The mixture A₅B₅C in a three-dimensional trap, with Gaussian forces

Five bosons A of mass 1, five bosons B of mass 1 and one particle C of mass 3 move in ℝ³, each with p²/2m + ½mx² (ħ = ω = 1). A pair at distance r has V = 0.2 exp(−r²/4) for AA, V = −0.6 exp(−r²/4) for AB, V = 0.8 exp(−r²/4) for AC, V = −0.2 exp(−r²/4) for BB and V = −0.2 exp(−r²/4) for BC. E is the ground-state energy.

Bounds, including those on the pairs' levels, are rounded outwards (lower ones down, upper ones up). The gap and percentages come from the printed numbers.

The total mass is 5 + 5 + 3 = 13. Post's identity makes H − 3/2 a sum of pair terms ½wp² + ½kr² + V, with k = mm′/13 and w = (m + m′)²/(13mm′). Bazley's projection certifies their levels.
pair | number | k | w | √(wk) | first order | level ≥
AA | 10 | 1/13 | 4/13 | 0.15385 | 0.2308 + 0.1089 | 0.3322
AB | 25 | 1/13 | 4/13 | 0.15385 | 0.2308 − 0.3266 | −0.1446
AC | 5 | 3/13 | 16/39 | 0.30769 | 0.4615 + 0.5196 | 0.9291
BB | 10 | 1/13 | 4/13 | 0.15385 | 0.2308 − 0.1089 | 0.1155
BC | 5 | 3/13 | 16/39 | 0.30769 | 0.4615 − 0.1299 | 0.3290
So E ≥ 1.5 + 10 × 0.3322 − 25 × 0.1446 + 5 × 0.9291 + 10 × 0.1155 + 5 × 0.3290 = 8.6525.

The internal kinetic energy of A₅ and B₅ can be reshared, since any normalized mix of pᵢ − P/N, pⱼ − P′/N′ and two species' relative momentum is conjugate to r, with P and P′ their total momenta. A share s from N bosons of total mass M gives like pairs w = 4s/M, and n unlike pairs √w = Σ√(s(N − 1)²/Mn) + √((M + M′)²/13MM′n). A gives 0.141 (was 5/13) to AA, 0.807 (was 5/13) to AB and 0.052 (was 3/13) to AC; B gives 0.537 (was 5/13) to AB, 0.316 (was 5/13) to BB and 0.147 (was 3/13) to BC (0.70 s to optimize).
pair | w, rounded down | √(wk) | first order | level ≥
AA | 0.141 × 4/5 ≥ 0.11280 | 0.09315 | 0.1397 + 0.1345 | 0.2645
AB | [√(0.807 × 16/125) + √(0.537 × 16/125) + √(4/325)]² ≥ 0.48234 | 0.1926 | 0.2889 − 0.2894 | −0.0459
AC | [√(0.052 × 16/25) + √(64/975)]² ≥ 0.19239 | 0.2107 | 0.3161 + 0.5877 | 0.8433
BB | 0.316 × 4/5 ≥ 0.25280 | 0.13945 | 0.2092 − 0.1142 | 0.0884
BC | [√(0.147 × 16/25) + √(64/975)]² ≥ 0.31688 | 0.2704 | 0.4056 − 0.1360 | 0.2670
Now E ≥ 1.5 + 10 × 0.2645 − 25 × 0.0459 + 5 × 0.8433 + 10 × 0.0884 + 5 × 0.2670 = 9.4330.

From above take exp(−½Σar²), with a = 0.067 for AA, 0.13 for AB, 0.14 for AC, 0.1 for BB and 0.24 for BC. A pair has ⟨r²⟩ = (3/2)R and ⟨exp(−r²/4)⟩ = (1 + R/4)^(−3/2), where R is its resistance in a network of conductances a. Modes within A have stiffness 5 × 0.067 + 5 × 0.13 + 1 × 0.14 = 1.125 and within B have stiffness 5 × 0.13 + 5 × 0.1 + 1 × 0.24 = 1.39. Energies are rounded up.
pair | R | (3/4)a(1/m + 1/m′) | (3/4)kR | ⟨V⟩ | all such pairs
AA | 2/1.125 ≈ 1.7778 | 0.10050 | 0.10257 | 0.11521 | 3.18280
AB | (4/5)/1.125 + (4/5)/1.39 + 1/3.692 ≈ 1.5575 | 0.19500 | 0.08986 | −0.36637 | −2.03775
AC | (4/5)/1.125 + 1/1.5764 ≈ 1.34547 | 0.14000 | 0.23287 | 0.51785 | 4.45360
BB | 2/1.39 ≈ 1.43885 | 0.15000 | 0.08302 | −0.12614 | 1.06880
BC | (4/5)/1.39 + 1/1.776 ≈ 1.1386 | 0.24000 | 0.19707 | −0.13735 | 1.49860
With the centre of mass, E ≤ 9.6661.

So 9.4330 ≤ E ≤ 9.6661. The gap 0.2331 is 1.6% of the trial state's Σ|⟨V⟩| = 14.8, and resharing closed 77% of Post's. Gaussians of the unrounded widths overshoot the reshared levels by totals of 0.0087 for AA, 0.0414 for AB, 0.0733 for AC, 0.0025 for BB and 0.0072 for BC, leaving 0.1000 for the trial state's extra kinetic energy and rounding. Attraction wins, as E is below the free 16.5.

Changing only AB gives:
V for AB | A's share to AB | Post | reshared | upper
0.6 exp(−r²/4) | 0.24 | 24.412 | 24.762 | 25.448
−0.3 exp(−r²/4) | 0.711 | 13.610 | 13.951 | 14.115
−1.2 exp(−r²/4) | 0.903 | −2.223 | −0.321 | 0.038